Two-electron density-matrix bounds for the pentamethine cyanine cation (C₅H₉N₂⁺), (12e, 11o)

The model geometry is planar C2v, with these bond lengths in Å: C1–N1, C5–N2 1.32; C1–C2, C4–C5 1.38; C2–C3, C3–C4 1.39; N1–H1, N2–H9 1.01; N1–H2, N2–H8 1.01; C1–H3, C5–H7 1.08; C2–H4, C4–H6 1.08; C3–H5 1.08. Angles: C4–C3–C2 124°, C1–C2–C3 122°, N1–C1–C2 124°, H4–C2–C3 119°, H3–C1–C2 119°, H1–N1–C1 121°, H2–N1–C1 122°. Dihedrals: C4–C3–C2–C1 180°, N1–C1–C2–C3 180°, H1–N1–C1–C2 0°. H is the Coulomb Hamiltonian of 12 electrons in the 11 natural orbitals of a ¹A₁ CASSCF/6-31G solution, with 20 inner orbitals (11 a₁, 9 b₂) kept full. This finite model is defined by its integrals in double precision, and its lower bounds say nothing about the continuum.

Orbitals (C2v labels; main atomic weights):
1 (a₂): π(C–N, C–C); C1/C5 2p 46%, C2/C4 2p 35%
2 (b₂), 3 (a₁): σ(N1–H1, N2–H9); N 2p 49%, H1/H9 1s 35%
4 (b₁): π(C–N, C–C); C2/C3/C4 2p 40%, C1/C5 2p 31%
5 (b₁): π(C2–C3, C3–C4); N 2p 45%, C3 2p 27%
6 (a₂): nonbonding π; N 2p 68%, C2/C4 2p 31%
7 (b₁): π*(C–N, C–C); C3 2p 37%, C1/C5 2p 33%
8 (a₂): π*(C–N, C–C); C1/C5 2p 46%, C2/C4 2p 26%, non-valence 14%
9 (b₁): π*(C–C); C2/C4 2p 39%, C1/C5 2p 24%, C3 2p 22%
10 (b₂), 11 (a₁): σ*(N1–H1, N2–H9); H1/H9 1s 60%, N 2p 23%

The determinant Φ with occupations |22222200000⟩ lies at −303.1454 hartree. E is H's lowest singlet eigenvalue, in millihartree (mEh) from there, and −E will be called the correlation energy. How closely does each positivity condition bound E, and what does it forbid?

Energy bounds are rounded outwards (lower ones down, upper ones up). The gaps and percentages that follow come from the printed numbers, and are rounded down where marked ≥.

⟨H⟩ is linear in the one- and two-electron density matrices (the moments), so its minimum under conditions that every state obeys is a lower bound, here certified in interval arithmetic. The minimizing moments are called the optimum. With annihilators a, occupations n = a†a and their total N, ⟨B†B⟩ ≥ 0 for any linear combination B of monomials aa (D), a†a† (Q) or a†a (G). For aaa (T1) or a†aa (T2), the three-electron terms cancel in ⟨B†B + BB†⟩ ≥ 0. The moments are spin-invariant, and obey the sum rules ⟨X(N − 12)⟩ = ⟨XS_z⟩ = 0 for X = 1 or a†a. So the 12 electrons form 21 singlet and 45 triplet pairs, and the 10 holes 15 and 30. The 1,033 distinct moments fill blocks of these sizes.
operators | A₁ | A₂ | B₁ | B₂
D, Q, spin 0 | 22 | 14 | 14 | 16
D, Q, spin 1 | 11 | 14 | 14 | 16
G, spin 0 | 33 | 28 | 28 | 32
G, spin 1 | 33 | 28 | 28 | 32
T1, spin 1/2 | 108 | 112 | 112 | 108
T1, spin 3/2 | 44 | 41 | 36 | 44
T2, spin 1/2 | 326 | 339 | 340 | 326
T2, spin 3/2 | 152 | 153 | 148 | 152

H couples Φ by V = 188 mEh to a function with occupations |21122200011⟩ that lies Δ = 3159 above it, so those two alone reach about Δ/2 − √(V² + Δ²/4) = −11. Full CI (15,416 ¹A₁ functions) gives a state Ψ with the leading weights |22222200000⟩ 0.922, |21122200011⟩ 0.0070, |22220220000⟩ 0.0064, |22222020000⟩ 0.0059, |22211210100⟩ 0.0051, |22221111000⟩ 0.0040 and occupations 1.981, 1.980, 1.980, 1.979, 1.960, 1.958, 0.058, 0.035, 0.027, 0.020, 0.020. Ψ proves E ≤ −108.909 and is numerically exact, so a lower bound's gap to that is its own slack. Among cheaper upper bounds, CISD (137 functions) gives −102.0, CISDT (889 functions) gives −103.1 and CISDTQ (3,453 functions) gives −108.711.

In the ladder, Pauli caps each spin orbital at one electron. An eigenvalue is the least value of a condition's mean square over B with coefficients of norm 1, and the last column has those below −10⁻⁵ of the next two conditions, at each optimum.
conditions | E ≥ | gap | gap over −E | seconds | eigenvalues
D | −16517 | 16408.091 | 15066% | 1 | Q −5.0, G −30
D+Pauli | −10198 | 10089.091 | 9264% | 1 | Q −1.0, G −10
DQ | −2824 | 2715.091 | 2493% | 1.1 | G −4.0, T1 −0.50
DG | −142.6 | 33.691 | 31% | 1.3 | Q −0.041, T1 −0.039
DQG | −128.69 | 19.781 | 18% | 1.6 | T1 −0.014, T2 −0.017
DQG+T1 | −113.65 | 4.741 | 4.4% | 5.4 | T2 −0.0060
DQG+T2 | −109.380 | 0.471 | 0.43% | 36 | T1 −0.00015
DQG+T1+T2 | −109.343 | 0.434 | 0.40% | 44 | –

D alone lets orbital 3 [σ(N1–H1, N2–H9)] hold 5.52 electrons, and Pauli closes 39% of the D gap.

The D+Pauli optimum violates Q, for example on orbitals 2, 3 [σ(N1–H1, N2–H9)]. For B = a†₂↑a†₃↓, B†B = (1−n₂↑)(1−n₃↓) = 1 − n₂↑ − n₃↓ + n₂↑n₃↓ has the mean 0.004 in Ψ, but −0.837 in that optimum. In all, Q closes 73% of the D+Pauli gap. Imposing this inequality alone gains next to nothing. All of Q on these 2 orbitals gives E ≥ −9274, or 13% of the gain from Q.

The DQ optimum violates G, for example on orbitals 8 [π*(C–N, C–C)], 9 [π*(C–C)] and 10, 11 [σ*(N1–H1, N2–H9)]. Take B₁ = a†₈↑a₁₀↓ and B₂ = a†₉↑a₁₁↓.
rounded mean of | Ψ | DQ
B₁†B₁ = (1−n₈↑)n₁₀↓ = n₁₀↓ − n₈↑n₁₀↓ | 0.009 | 0.022
B₂†B₂ = (1−n₉↑)n₁₁↓ = n₁₁↓ − n₉↑n₁₁↓ | 0.010 | −0.265
B₁†B₂ = a†₁₀↓a₈↑a†₉↑a₁₁↓ = −a†₉↑a†₁₀↓a₁₁↓a₈↑ | 0.000 | −1.172
The last column's −0.265 for B₂ is already impossible, and the cross term makes it worse. For B = B₁ + B₂, ⟨B†B⟩ = 0.022 − 0.265 − 2×1.172 = −2.587, against 0.019 in Ψ. In all, G closes 99.3% of the DQ gap. Imposing this 2×2 block alone gains next to nothing. All of G on these 4 orbitals gains next to nothing.

The DG optimum violates Q, for example on orbitals 5 [π(C2–C3, C3–C4)], 6 [nonbonding π] and 7 [π*(C–N, C–C)]. Take B₁ = a†₇↑a†₇↓, B₂ = a†₆↑a†₆↓ and B₃ = a†₅↑a†₅↓.
rounded mean of | Ψ | DG
B₁†B₁ = (1−n₇↑)(1−n₇↓) = 1 − n₇↑ − n₇↓ + n₇↑n₇↓ | 0.959 | 0.932
B₂†B₂ = (1−n₆↑)(1−n₆↓) = 1 − n₆↑ − n₆↓ + n₆↑n₆↓ | 0.011 | 0.029
B₃†B₃ = (1−n₅↑)(1−n₅↓) = 1 − n₅↑ − n₅↓ + n₅↑n₅↓ | 0.010 | 0.024
B₁†B₂ = a₇↓a₇↑a†₆↑a†₆↓ = a†₆↑a†₆↓a₇↓a₇↑ | −0.077 | −0.120
B₁†B₃ = a₇↓a₇↑a†₅↑a†₅↓ = a†₅↑a†₅↓a₇↓a₇↑ | −0.080 | −0.121
B₂†B₃ = a₆↓a₆↑a†₅↑a†₅↓ = a†₅↑a†₅↓a₆↓a₆↑ | 0.009 | −0.010
For B = B₁ + 3B₂ + 3B₃, the last column gives ⟨B†B⟩ = 0.932 + 9×0.029 + 9×0.024 − 6×0.120 − 6×0.121 − 18×0.010 = −0.217, against 0.368 in Ψ. In all, Q closes 41% of the DG gap. Imposing this 3×3 block alone gains next to nothing. All of Q on these 3 orbitals gains next to nothing.

The DQG optimum violates T1, for example on orbitals 4 [π(C–N, C–C)], 5 [π(C2–C3, C3–C4)], 6 [nonbonding π], 8 [π*(C–N, C–C)] and 9 [π*(C–C)]. Take B₁ = a₈↑a₆↑a₄↑ and B₂ = a₉↑a₅↑a₄↑ (braces are anticommutators).
rounded mean of | Ψ | DQG
{B₁†, B₁} = n₄↑n₆↑n₈↑ + (1−n₄↑)(1−n₆↑)(1−n₈↑) = 1 − n₄↑ − n₆↑ − n₈↑ + n₄↑n₆↑ + n₄↑n₈↑ + n₆↑n₈↑ | 0.0075 | 0.0042
{B₂†, B₂} = n₄↑n₅↑n₉↑ + (1−n₄↑)(1−n₅↑)(1−n₉↑) | 0.0062 | 0.0036
{B₁†, B₂} = [n₄↑ + (1−n₄↑)]a†₆↑a†₈↑a₉↑a₅↑ = a†₆↑a†₈↑a₉↑a₅↑ | −0.0039 | −0.0061
In the last column the cross term's size exceeds the Cauchy–Schwarz limit √(0.0042×0.0036) = 0.0039. For B = B₁ + B₂, ⟨B†B + BB†⟩ = 0.0042 + 0.0036 − 2×0.0061 = −0.0044, against 0.0059 in Ψ. In all, T1 closes 76% of the DQG gap. Imposing this 2×2 block alone gives E ≥ −128.67, or 0.1% of the gain from T1. All of T1 on these 5 orbitals gives E ≥ −128.59, or 0.7% of that gain.

The DQG optimum violates T2, for example on orbitals 7 [π*(C–N, C–C)] and 10, 11 [σ*(N1–H1, N2–H9)]. Take B₁ = a†₁₁↓a₁₀↑a₇↑ and B₂ = a†₁₀↓a₁₁↑a₇↑.
rounded mean of | Ψ | DQG
{B₁†, B₁} = n₇↑n₁₀↑(1−n₁₁↓) + (1−n₇↑)(1−n₁₀↑)n₁₁↓ = n₁₁↓ + n₇↑n₁₀↑ − n₇↑n₁₁↓ − n₁₀↑n₁₁↓ | 0.0057 | 0.0020
{B₂†, B₂} = n₇↑(1−n₁₀↓)n₁₁↑ + (1−n₇↑)n₁₀↓(1−n₁₁↑) | 0.0057 | 0.0004
{B₁†, B₂} = −[n₇↑ + (1−n₇↑)]a†₁₀↑a†₁₀↓a₁₁↓a₁₁↑ = −a†₁₀↑a†₁₀↓a₁₁↓a₁₁↑ | −0.0038 | −0.0034
In the last column the cross term's size exceeds the Cauchy–Schwarz limit √(0.0020×0.0004) = 0.0009. For B = B₁ + B₂, ⟨B†B + BB†⟩ = 0.0020 + 0.0004 − 2×0.0034 = −0.0044, against 0.0038 in Ψ. In all, T2 closes 98% of the DQG gap. Imposing this 2×2 block alone gains next to nothing. All of T2 on these 3 orbitals gains next to nothing.

The DQG+T1 optimum violates T2, for example on orbitals 2, 3 [σ(N1–H1, N2–H9)] and 10, 11 [σ*(N1–H1, N2–H9)]. Take B₁ = a†₁₁↓a₁₀↑a₂↑, B₂ = a†₁₀↓a₁₁↑a₂↑, B₃ = a†₁₁↓a₁₁↑a₃↑ and B₄ = a†₁₀↓a₁₀↑a₃↑.
rounded mean of | Ψ | DQG+T1
{B₁†, B₁} = n₂↑n₁₀↑(1−n₁₁↓) + (1−n₂↑)(1−n₁₀↑)n₁₁↓ = n₁₁↓ + n₂↑n₁₀↑ − n₂↑n₁₁↓ − n₁₀↑n₁₁↓ | 0.005421 | 0.005745
{B₂†, B₂} = n₂↑(1−n₁₀↓)n₁₁↑ + (1−n₂↑)n₁₀↓(1−n₁₁↑) | 0.005229 | 0.005548
{B₃†, B₃} = n₃↑n₁₁↑(1−n₁₁↓) + (1−n₃↑)(1−n₁₁↑)n₁₁↓ | 0.005405 | 0.005273
{B₄†, B₄} = n₃↑n₁₀↑(1−n₁₀↓) + (1−n₃↑)(1−n₁₀↑)n₁₀↓ | 0.005242 | 0.005025
{B₁†, B₂} = −[n₂↑ + (1−n₂↑)]a†₁₀↑a†₁₀↓a₁₁↓a₁₁↑ = −a†₁₀↑a†₁₀↓a₁₁↓a₁₁↑ | −0.003774 | −0.003056
{B₁†, B₃} = [(1−n₁₁↓) + n₁₁↓]a†₂↑a†₁₀↑a₁₁↑a₃↑ = a†₂↑a†₁₀↑a₁₁↑a₃↑ | 0.004952 | 0.004881
{B₁†, B₄} = −[n₁₀↑ + (1−n₁₀↑)]a†₂↑a†₁₀↓a₁₁↓a₃↑ = −a†₂↑a†₁₀↓a₁₁↓a₃↑ | −0.003853 | −0.003975
{B₂†, B₃} = −[n₁₁↑ + (1−n₁₁↑)]a†₂↑a†₁₁↓a₁₀↓a₃↑ = −a†₂↑a†₁₁↓a₁₀↓a₃↑ | −0.003841 | −0.004000
{B₂†, B₄} = [(1−n₁₀↓) + n₁₀↓]a†₂↑a†₁₁↑a₁₀↑a₃↑ = a†₂↑a†₁₁↑a₁₀↑a₃↑ | 0.004775 | 0.004658
{B₃†, B₄} = [n₃↑ + (1−n₃↑)]a†₁₀↓a†₁₁↑a₁₁↓a₁₀↑ = a†₁₀↓a†₁₁↑a₁₁↓a₁₀↑ | −0.003774 | −0.003512
For B = B₁ − B₂ − B₃ + B₄, the last column gives ⟨B†B + BB†⟩ = 0.005745 + 0.005548 + 0.005273 + 0.005025 + 2×0.003056 − 2×0.004881 − 2×0.003975 − 2×0.004000 − 2×0.004658 + 2×0.003512 = −0.000301, against 0.001551 in Ψ. In all, T2 closes 91% of the DQG+T1 gap. Imposing this 4×4 block alone gains next to nothing. All of T2 on these 4 orbitals gains next to nothing.

The optima's moments, here and above, are uncertified. In this selection, n with no arrow counts both spins, and S is an orbital's spin.
rounded mean of | Ψ | DQG+T1+T2 | DQG+T1 | DQG | DQ
n₁ | 1.981 | 1.981 | 1.979 | 1.968 | 1.000
n₂, n₃ | 1.980 | 1.979 | 1.978 | 1.977 | 1.000
n₄ | 1.979 | 1.979 | 1.977 | 1.969 | 1.402
n₅ | 1.960 | 1.959 | 1.956 | 1.944 | 1.450
n₆ | 1.958 | 1.957 | 1.953 | 1.939 | 1.000
n₇ | 0.058 | 0.059 | 0.066 | 0.097 | 1.111
n₈ | 0.035 | 0.036 | 0.038 | 0.044 | 1.000
n₉ | 0.027 | 0.028 | 0.029 | 0.038 | 1.037
n₁₀, n₁₁ | 0.020 | 0.021 | 0.023 | 0.024 | 1.000
a†₇↑a†₇↓a₅↓a₅↑ | −0.080 | −0.081 | −0.084 | −0.096 | −0.033
a†₇↑a†₇↓a₆↓a₆↑ | −0.077 | −0.077 | −0.081 | −0.118 | 0.039
a†₈↑a†₈↓a₆↓a₆↑ | −0.053 | −0.053 | −0.054 | −0.055 | −0.117
S₇·S₈ | −0.006 | −0.006 | −0.005 | −0.004 | 0.038
S₁₀·S₁₁ | −0.006 | −0.006 | −0.005 | −0.003 | 0.002

So −109.343 ≤ E ≤ −108.909. CISD provably holds at least 102.0/128.69 ≥ 79.2% of the correlation energy by DQG, and 102.0/109.343 ≥ 93.2% by DQG+T1+T2.